The saturation field of a Heisenberg magnet on the infinite edge-decorated honeycomb lattice

Site i has spin sᵢ and spin vector Sᵢ (ħ = 1), for which its name also stands. Letters name the sites of a cell, subscripts give the cell's coordinates, and H is the sum of h over all translations. When −BΣᵢ Sᵢᶻ is added, the fully polarized state is a ground state exactly when B ≥ B*. Enclose B* for
  (a) h = a₀₀·c₀₀ + a₀₀·d₀₀ + a₀₀·f₀₀ + b₀₀·c₀₀ + b₀₀·d₁₀ + b₀₀·f₀₁, with all spins 1/2
  (b) h = a₀₀·c₀₀ + a₀₀·d₀₀ + a₀₀·f₀₀ + b₀₀·c₀₀ + b₀₀·d₁₀ + b₀₀·f₀₁, with spin 1 on site a; 1/2 on sites b, c, d and f
  (c) h = a₀₀·c₀₀ + a₀₀·d₀₀ + a₀₀·f₀₀ + b₀₀·c₀₀ + b₀₀·d₁₀ + b₀₀·f₀₁, with all spins 3/2
  (d) h = a₀₀·c₀₀ + a₀₀·d₀₀ + a₀₀·f₀₀ + b₀₀·c₀₀ + b₀₀·d₁₀ + b₀₀·f₀₁, with all spins 1

(a) Put nᵢ = sᵢ − Sᵢᶻ ≥ 0 and let J be the couplings. Counted from the polarized state, the energy is Σ Jnᵢnⱼ + Σ (B − Σⱼ Jsⱼ)nᵢ plus the transverse exchange. With |A|² = A†A, that exchange is the cross part of W/2, where
  W = (1/6)|2a₀₀⁺ + 3c₀₀⁺|² + (1/6)|2a₀₀⁺ + 3d₀₀⁺|² + (1/6)|2a₀₀⁺ + 3f₀₀⁺|² + (1/6)|2b₀₀⁺ + 3c₀₀⁺|² + (1/6)|2b₀₀⁺ + 3d₁₀⁺|² + (1/6)|2b₀₀⁺ + 3f₀₁⁺|² + translates.
The rest of W is Σ κᵢSᵢ⁻Sᵢ⁺, and Sᵢ⁻Sᵢ⁺ = nᵢ(2sᵢ + 1 − nᵢ) ≤ 2sᵢnᵢ. Both W and Σ Jnᵢnⱼ are nonnegative and can be dropped. So no number of flips lowers the energy once B ≥ Σⱼ Jsⱼ + κᵢsᵢ at every site:
site | Σⱼ Jsⱼ | κᵢ | field
a | 3/2 | 2/3 + 2/3 + 2/3 = 2 | 5/2
b | 3/2 | 2/3 + 2/3 + 2/3 = 2 | 5/2
c | 1 | 3/2 + 3/2 = 3 | 5/2
d | 1 | 3/2 + 3/2 = 3 | 5/2
f | 1 | 3/2 + 3/2 = 3 | 5/2
So B* ≤ 5/2.

One magnon, made by Σ uᵢSᵢ⁻, lowers the energy if B < Σ Jsᵢsⱼ(uᵢ − uⱼ)²/Σ sᵢuᵢ². With u = (3, 3, −2, −2, −2) in every cell,
  B* ≥ [(3/2)·5²]/[3² + (3/2)·2²] = 5/2 = 2.5. The bounds meet, so B* = 5/2 = 2.5.

(b) Now
  W = (1/2)|a₀₀⁺ + 2c₀₀⁺|² + (1/2)|a₀₀⁺ + 2d₀₀⁺|² + (1/2)|a₀₀⁺ + 2f₀₀⁺|² + |b₀₀⁺ + c₀₀⁺|² + |b₀₀⁺ + d₁₀⁺|² + |b₀₀⁺ + f₀₁⁺|² + translates.
It is enough that B reach these fields:
site | Σⱼ Jsⱼ | κᵢ | field
a | 3/2 | 1/2 + 1/2 + 1/2 = 3/2 | 3
b | 3/2 | 1 + 1 + 1 = 3 | 3
c | 3/2 | 2 + 1 = 3 | 3
d | 3/2 | 2 + 1 = 3 | 3
f | 3/2 | 2 + 1 = 3 | 3
So B* ≤ 3.

With u = (1, 1, −1, −1, −1) in every cell,
  B* ≥ [(9/4)·2²]/[3·1²] = 3. The bounds meet, so B* = 3.

(c) Now
  W = (1/6)|2a₀₀⁺ + 3c₀₀⁺|² + (1/6)|2a₀₀⁺ + 3d₀₀⁺|² + (1/6)|2a₀₀⁺ + 3f₀₀⁺|² + (1/6)|2b₀₀⁺ + 3c₀₀⁺|² + (1/6)|2b₀₀⁺ + 3d₁₀⁺|² + (1/6)|2b₀₀⁺ + 3f₀₁⁺|² + translates.
It is enough that B reach these fields:
site | Σⱼ Jsⱼ | κᵢ | field
a | 9/2 | 2/3 + 2/3 + 2/3 = 2 | 15/2
b | 9/2 | 2/3 + 2/3 + 2/3 = 2 | 15/2
c | 3 | 3/2 + 3/2 = 3 | 15/2
d | 3 | 3/2 + 3/2 = 3 | 15/2
f | 3 | 3/2 + 3/2 = 3 | 15/2
So B* ≤ 15/2.

With u = (3, 3, −2, −2, −2) in every cell,
  B* ≥ [(27/2)·5²]/[3·3² + (9/2)·2²] = 15/2 = 7.5. The bounds meet, so B* = 15/2 = 7.5.

(d) Now
  W = (1/6)|2a₀₀⁺ + 3c₀₀⁺|² + (1/6)|2a₀₀⁺ + 3d₀₀⁺|² + (1/6)|2a₀₀⁺ + 3f₀₀⁺|² + (1/6)|2b₀₀⁺ + 3c₀₀⁺|² + (1/6)|2b₀₀⁺ + 3d₁₀⁺|² + (1/6)|2b₀₀⁺ + 3f₀₁⁺|² + translates.
It is enough that B reach these fields:
site | Σⱼ Jsⱼ | κᵢ | field
a | 3 | 2/3 + 2/3 + 2/3 = 2 | 5
b | 3 | 2/3 + 2/3 + 2/3 = 2 | 5
c | 2 | 3/2 + 3/2 = 3 | 5
d | 2 | 3/2 + 3/2 = 3 | 5
f | 2 | 3/2 + 3/2 = 3 | 5
So B* ≤ 5.

With u = (3, 3, −2, −2, −2) in every cell,
  B* ≥ [6·5²]/[2·3² + 3·2²] = 5. The bounds meet, so B* = 5.